Weighted Anderson clusters for the spin-½ Heisenberg bond-alternating chain

Each cell n ∈ ℤ has spins aₙ and bₙ of length ½ (ħ = 1), and

H = Σₙ [−aₙ·bₙ + 2 bₙ·aₙ₊₁].

Bound the ground-state energy per cell, e, by sharing each coupling among its copies in a finite cluster, equally and then optimally.

Gaps and percentage ranges come from the printed, rounded bounds, and the ranges are rounded outwards (lower ends down, upper ends up).

If the translates of K add up to H, then e is at least K's lowest level. All bounds are verified and rounded outwards. On the consecutive sites a₁, b₁, a₂, equal shares give

K = −a₁·b₁ + 2 b₁·a₂.

For total spin ½, with a₁ + b₁ of length 0 or 1, the matrix is [[3/4, √3/2], [√3/2, −5/4]]. The sectors of K begin at −(1 + 2√7)/4 ≈ −1.573 for total spin ½ (2 multiplets) and 0.25 for 3/2 (1). So e ≥ −1.573.

On the consecutive sites a₁, b₁, a₂, b₂, a₃ (written a₁…a₃), equal shares give

K = −(1/2) (a₁·b₁ + a₂·b₂) + b₁·a₂ + b₂·a₃.

The sectors of K begin at −1.558 for total spin ½ (5 multiplets), −0.717 for 3/2 (4) and 0.25 for 5/2 (1). So e ≥ −1.558.

The lowest multiplet has ⟨a₁·b₁⟩ = 0.13 and ⟨a₂·b₂⟩ = 0.08; ⟨b₁·a₂⟩ = −0.713 and ⟨b₂·a₃⟩ = −0.740. To first order, moving part of a positive coupling to a copy with a higher mean, or of a negative coupling to a copy with a lower mean, raises the level. Optimizing and rounding gives

K = −0.5 a₁·b₁ − 0.5 a₂·b₂ + 1.75 b₁·a₂ + 0.25 b₂·a₃.

The sectors of K begin at −1.5456 for total spin ½, −1.286 for 3/2 and 0.25 for 5/2. So e ≥ −1.5456. This cluster's −1.5454 in the table below uses the shares before rounding.

Matrix-product states of bond dimension χ give e ≤ −1.515 (χ = 2), −1.541601 (χ = 4) and −1.541639 (χ = 8 to 48). For 13 of the 24 clusters tried, picked by their results, the table has the lower bound with equal shares, that level's total spin, and the bound with optimized shares. A gap is the distance to −1.541639 as a fraction of |e| ≈ 1.541639.

cluster | spins | states | equal shares | total spin | gap | optimized | gap | time
a₁b₁a₂ | 3 | 8 | −1.573 | ½ | 2.0% | −1.573 | 2.0% | 0.01 s
a₁…b₂ | 4 | 16 | −1.573 | 0 | 2.0% | −1.573 | 2.0% | 0.01 s
a₁…a₃ | 5 | 32 | −1.558 | ½ | 1.1% | −1.5454 | 0.24% | 0.02 s
a₁…b₃ | 6 | 64 | −1.5464 | 1 | 0.31% | −1.5429 | 0.082% | 0.02 s
a₁…a₄ | 7 | 128 | −1.553 | ½ | 0.74% | −1.54210 | 0.030% | 0.05 s
a₁…b₄ | 8 | 256 | −1.5460 | 0 | 0.28% | −1.54209 | 0.029% | 0.08 s
a₁…a₅ | 9 | 512 | −1.5498 | ½ | 0.53% | −1.541735 | 0.0062% | 0.1 s
a₁…b₅ | 10 | 1024 | −1.5453 | 1 | 0.24% | −1.541684 | 0.0029% | 0.2 s
a₁…a₆ | 11 | 2048 | −1.5481 | ½ | 0.42% | −1.541672 | 0.0021% | 0.3 s
a₁…b₆ | 12 | 4096 | −1.5450 | 0 | 0.22% | −1.541664 | 0.0016% | 0.6 s
a₁…a₇ | 13 | 8192 | −1.5471 | ½ | 0.35% | −1.541657 | 0.0012% | 2 s
a₁…b₇ | 14 | 16384 | −1.5447 | 1 | 0.20% | −1.541651 | < 0.001% | 4 s
b₁…a₈ | 14 | 16384 | −1.5476 | 0 | 0.39% | −1.541658 | 0.0012% | 6 s

So −1.541651 ≤ e ≤ −1.541639. The lower bound comes from the row a₁…b₇, by a separate certificate that is not printed. Optimized, a₁…b₃ already beats the −1.5447 of 14 spins with equal shares. On a₁…a₆ optimizing gains 0.006428. With the rest kept equal, reweighting aₙ·bₙ alone recovers 38% of the unrounded gain; bₙ·aₙ₊₁ alone, 78% (separate gains need not add up).

On a₁…b₇, the rounded shares below, listed from left to right, prove e ≥ −1.541702. This cluster's −1.541651 in the table above uses the shares before rounding. At the optimum, some state of the lowest level gives all copies of a term one mean. The means are uncertified.

term | copies' means at equal shares | new shares | common mean at the optimum | trial state
aₙ·bₙ | 0.12, 0.07, 0.07, 0.07, 0.07, 0.07, 0.12 | −0.04, −0.12, −0.22, −0.26, −0.21, −0.12, −0.03 | 0.079 | 0.079
bₙ·aₙ₊₁ | −0.72, −0.74, −0.74, −0.74, −0.74, −0.72 | 0.15, 0.36, 0.51, 0.5, 0.34, 0.14 | −0.732 | −0.732

The classical energy is −0.75, so fluctuations deepen it by 105.5 to 105.6%. Linear spin-wave theory gives −1.2192, above [−1.541651, −1.541639].

With coupling J on bₙ·aₙ₊₁, the cluster a₁…a₃ has these rounded best shares. The upper bounds use χ ≤ 16.

J | equal-share bound | shares of aₙ·bₙ | bₙ·aₙ₊₁ | e ≥ | e ≤
0.5 | −0.519 | −0.4, −0.6 | 0.4, 0.1 | −0.510 | −0.495
1 | −0.847 | −0.4, −0.6 | 0.8, 0.2 | −0.8337 | −0.8245
3 | −2.292 | −0.5, −0.5 | 2.75, 0.25 | −2.2809 | −2.2788
4 | −3.0318 | −0.5, −0.5 | 3.75, 0.25 | −3.0233 | −3.0220